Casimir inequalities for a spin-(1, ½, ½, 1) Heisenberg branched chain with four sites and one pendant spin per cell

Each cell n ∈ ℤ has spins aₙ, bₙ, cₙ and dₙ of lengths 1, ½, ½ and 1 (ħ = 1), and

H = Σₙ [aₙ·bₙ + aₙ·cₙ + cₙ·aₙ₊₁ + bₙ·dₙ].

Bound the ground-state energy per cell, e, in exact rationals by adding angular momenta.

Bounds and percentage ranges are rounded outwards (lower ends down, upper ends up), but a fraction's decimal after ≈ is rounded to the nearest. The gap and percentages come from the printed bounds.

Averaged over n, let x = ⟨aₙ·bₙ⟩, y = ⟨aₙ·cₙ + cₙ·aₙ₊₁⟩/2 and z = ⟨bₙ·dₙ⟩, so that e = x + 2y + z. A block here is two groups of spins, with one coupling inside each and one between them. The pairs in a group of total length A add up to [A(A + 1) − Σs(s + 1)]/2, and groups of lengths A ≥ B have a scalar product in [−B(A + 1), AB]. A block's lowest level, averaged over its images under the lattice's symmetries, is a linear inequality on the means, and a linear program combines these.

Single bonds give x ≥ −1, y ≥ −1 and z ≥ −1, so e ≥ −1 − 2 − 1 = −4.

Blocks of three spins:
- b₁·(a₁ + d₁) ≥ −½×(2 + 1), so x + z ≥ −3/2 (the last optimum had −2).
- c₁·(a₁ + a₂) ≥ −½×(2 + 1), so y ≥ −3/4 (was −1).
Then e = (x + z) + 2y ≥ −3/2 − 3/2 = −3. An optimal point is x = −1, y = −3/4, z = −1/2. Such blocks of four, five or six gain nothing in x, y and z alone.

All two-group blocks of up to six among seven consecutive spins (ordered a₁, b₁, c₁, d₁, a₂, …), with 18 unknowns, stay at −3.

From above, take products of blocks in which two groups at full length are coupled to their least total spin. The projection theorem gives the moments, and a bond between blocks has their product. Periods of 1 and 2 cells were searched.
- Single spins, repeated every cell: point a₁, d₁ up and b₁, c₁ down. Then x = −1/2, y = −1/2 and z = −1/2, so e ≤ −2.
- Pairs, repeated every cell: couple a₁ with c₁ to total spin ½, pointing up, so that ⟨a₁·c₁⟩ = −1, ⟨aᶻ₁⟩ = 2/3 and ⟨cᶻ₁⟩ = −1/6; likewise d₁ with b₁, pointing up. Then x = −1/9, y = (−1 − 1/9)/2 = −5/9 and z = −1, so e ≤ −20/9 ≈ −2.2222.
- Up to five spins, repeated every cell: couple a₁ + d₁ (spin 2) with b₁ + c₁ (spin 1) to total spin 1, pointing up, so that, for example, ⟨a₁·b₁⟩ = −3/4, ⟨aᶻ₁⟩ = 3/4 and ⟨bᶻ₁⟩ = −1/4. Then x = −3/4, y = (−3/4 − 3/16)/2 = −15/32 and z = −3/4, so e ≤ −39/16 = −2.4375.

Numerically, locally translation-invariant density matrices on 9 spins certify e ≥ −2.873 (2 s for the best cluster tried), and a matrix-product state of bond dimension 32 certifies e ≤ −2.856 (0.5 s). The gap between the rational bounds −3 and −39/16 is 0.563, about 20% of |e| ≈ 2.856. By the numerical bounds, the rational lower bound's own error is 22 to 26% of that gap.

The matrix-product state has x = −0.633, y = −0.703 and z = −0.817 (uncertified). Its excess over −3 is the sum of each inequality's slack times its multiplier:

inequality | slack | multiplier | product
x + z ≥ −3/2 | 0.050 | 1 | 0.050
y ≥ −3/4 | 0.047 | 2 | 0.094

These products, from the rounded means, add up to 0.144.

With coupling J on the z bonds, e = x + 2y + Jz. The inequalities above give:

J | optimal x, y, z | e ≥
0 to 1 | −1, −3/4, −1/2 | −5/2 − (1/2)J
1 to 4 | −1/2, −3/4, −1 | −2 − J